The 3dπ level of ArH¹⁸⁺ at R = 0.5 bohr

An electron in ℝ³ has H = −½Δ − 18/r_A − 1/r_B in atomic units, with A and B fixed 0.5 apart. In ξ = (r_A+r_B)/0.5 and η = (r_B−r_A)/0.5, 3dπ has axial angular momentum m = 1, no node in ξ and one node in η. We enclose the 3dπ eigenvalue E.

Bounds are rounded outwards (lower ones down, upper ones up). Gaps and percentages come from the printed numbers, unless stated otherwise.

At R = 0 the level is the 3d state of charge 19, at −361/18. 2pπ and 3dπ never cross, so at large R they end at −81/2 (n = 2 on A) and −18 (n = 3 on A), 3dπ with parabolic numbers n₁ = 0, n₂ = 1.

With E = −8p², 2r_Ar_B(H−E) splits into
X = −∂(ξ²−1)∂ + 1/(ξ²−1) + p²(ξ²−1) − 9.5ξ on ξ > 1 and Y = −∂(1−η²)∂ + 1/(1−η²) + p²(1−η²) − 8.5η on |η| < 1.
Let α be X's lowest eigenvalue, and β Y's second. Both grow with p, and they cancel at the p of 3dπ. So any p and λ with α ≥ λ ≥ −β prove E ≥ −8p², and the reverse inequalities prove the reverse.

For a lower bound take p = 1.59 and λ = −7.75, and put ν = 9.5/2p = 475/159 and x = 3.18(ξ−1). Expand in Laguerre functions, f = √x e^(−x/2) Σ cₖLₖ⁽¹⁾(x), whose squared norms go as the binomials C(k+1,1). X is the diagonal 6.36(k+1) − ν(ν−1) − 9.5, plus D†D with D = x d/dx + x/2 − 316/159, minus 1.59/(x+6.36). D†D is a sum of squares that link neighbouring k. The last term is −1/4 plus more squares, since f²x/(x+6.36) is the minimum of (f−d)² + xd²/6.36 over a second series d with coefficients dₖ. Dropping the squares that reach k ≥ 2 can only lower X + 7.75. It leaves a diagonal tail ≥ 11.1 and this form, exact in the proof and rounded here:
−1.577c₀² + 9.565c₁² + (1.487c₀ + 2c₁)² + 0.25(c₀ − d₀)² + 0.5(c₁ − d₁)² + 0.07862(d₀ − d₁)².
Gaussian elimination, here and below on the exact form, gives the pivots 0.329 (d₀), 0.695 (c₀), 0.555 (d₁), 1.22 (c₁). Each negative one counts an eigenvalue under λ, and with no negative pivot, α ≥ −7.75.

On series Σ (2l+1)uₗPₗ⁽¹⁾(η) of associated Legendre functions, Y − 7.75 has the form Σ C(l+1,2)[(2l+1)(l²+l−16.25)uₗ² + 8.5(l+2)(uₗ−uₗ₊₁)² + 2.5281(l+2)(l+3)(uₗ−uₗ₊₂)²/(2l+3)]. Dropping the squares that reach l ≥ 6 leaves a tail ≥ 25.75 and this symmetric 5×5 band matrix:
l | diagonal | to l+1 | to l+2 | pivot
1 | −11.18 | −25.5 | −6.067 | −11.2
2 | −4.581 | −102 | −21.67 | 53.6
3 | 235.1 | −255 | −50.56 | 93.3
4 | 1124 | −510 | – | 210
5 | 2829 | – | – | 681
With one negative pivot, β ≥ 7.75 and E ≥ −8(1.59)² ≥ −20.23.

For an upper bound keep every square, but set the coefficients with k ≥ 2 or l ≥ 6 to zero, which can only raise α and β. At p = 1.57, λ = −7.85 and ν = 475/157, X + 7.85 gives
−1.748c₀² + 9.064c₁² + (1.525c₀ + 2c₁)² + 2(0.5255c₁)² + 0.25(c₀ − d₀)² + 0.5(c₁ − d₁)² + 0.07962(d₀ − d₁)² + 0.2389d₁²,
which is about −0.42 at (d₀, c₀, d₁, c₁) = (4, 5, 0, −1), so α < −7.85. Y − 7.85 gives Σ C(l+1,2)[(2l+1)(l²+l−16.35)uₗ² + 8.5(l+2)(uₗ−uₗ₊₁)² + 2.4649(l+2)(l+3)(uₗ−uₗ₊₂)²/(2l+3)]:
l | diagonal | to l+1 | to l+2 | pivot
1 | −11.63 | −25.5 | −5.916 | −11.6
2 | −6.622 | −102 | −21.13 | 49.3
3 | 229.5 | −255 | −49.30 | 71.6
4 | 1209 | −510 | – | −0.323
5 | 3863 | – | – | 1.57×10⁶
With 2 negative pivots, β < 7.85 and E < −19.71.

Keeping N Laguerre and L Legendre terms, and tuning p, gives these bounds on E. The spreads are the distances between the two bounds on α, and on β, at the true p.
N | L | α spread | β spread | lower | upper | gap/(−E) | time
0 | 0 | – | – | −83.7 | none | – | 8 ms
2 | 3 | 0.02 | 3 | −25.5 | −18.9 | 33% | 10 ms
2 | 5 | 0.02 | 0.07 | −20.05 | −19.86 | 0.96% | 9 ms
3 | 7 | 0.0001 | 0.0001 | −19.88616 | −19.88571 | 0.0023% | 9 ms
4 | 9 | 3×10⁻⁶ | 3×10⁻⁸ | −19.8858145 | −19.8858076 | 3.5×10⁻⁵% | 9 ms
5 | 9 | 2×10⁻⁷ | 3×10⁻⁸ | −19.88581051 | −19.88581006 | 2.3×10⁻⁶% | 10 ms
The first row, with no squares, solves 4p + 4.75/p − 22.5625/p² = 12.25. With long cuts but one whole group of squares omitted, the bound is −51.9 without 8.5(1−η) (161% too low), −25.2 without p²(1−η²) (27% too low), −22.8 without D†D (15% too low) and −20.04 without the differences of the dₖ (0.78% too low).

Uncertified, the eigenfunctions of X and Y for 3dπ have ⟨ξ⟩ = 1.951, ⟨ξ²⟩ = 4.187, ⟨η⟩ = 0.062 and ⟨η²⟩ = 0.279. So ⟨1/r_A⟩ = 4(1.951 + 0.062)/(4.187 − 0.279) = 2.06, ⟨1/r_B⟩ = 4(1.951 − 0.062)/(4.187 − 0.279) = 1.93. Their unrounded values give ⟨−½Δ⟩ = 19.1 and, by the virial theorem, dE/dR = 1.5.

Changing the number of ξ nodes from 0, cuts that reach a gap of 0.01% before rounding give:
level | ξ, η nodes | p | N | L | E
3dπ | 0, 1 | 1.6 | 3 | 7 | [−19.887, −19.885]
4dπ | 1, 1 | 1.2 | 4 | 7 | [−11.204, −11.202]
5dπ | 2, 1 | 0.95 | 6 | 6 | [−7.1787, −7.1783]
6dπ | 3, 1 | 0.79 | 10 | 6 | [−4.9894, −4.9892]
7dπ | 4, 1 | 0.68 | 16 | 6 | [−3.6681, −3.6679]
Written as −361/(2(n−δ)²), their midpoints have the quantum defects δ ≈ −0.013, −0.014, −0.014, −0.015 and −0.015.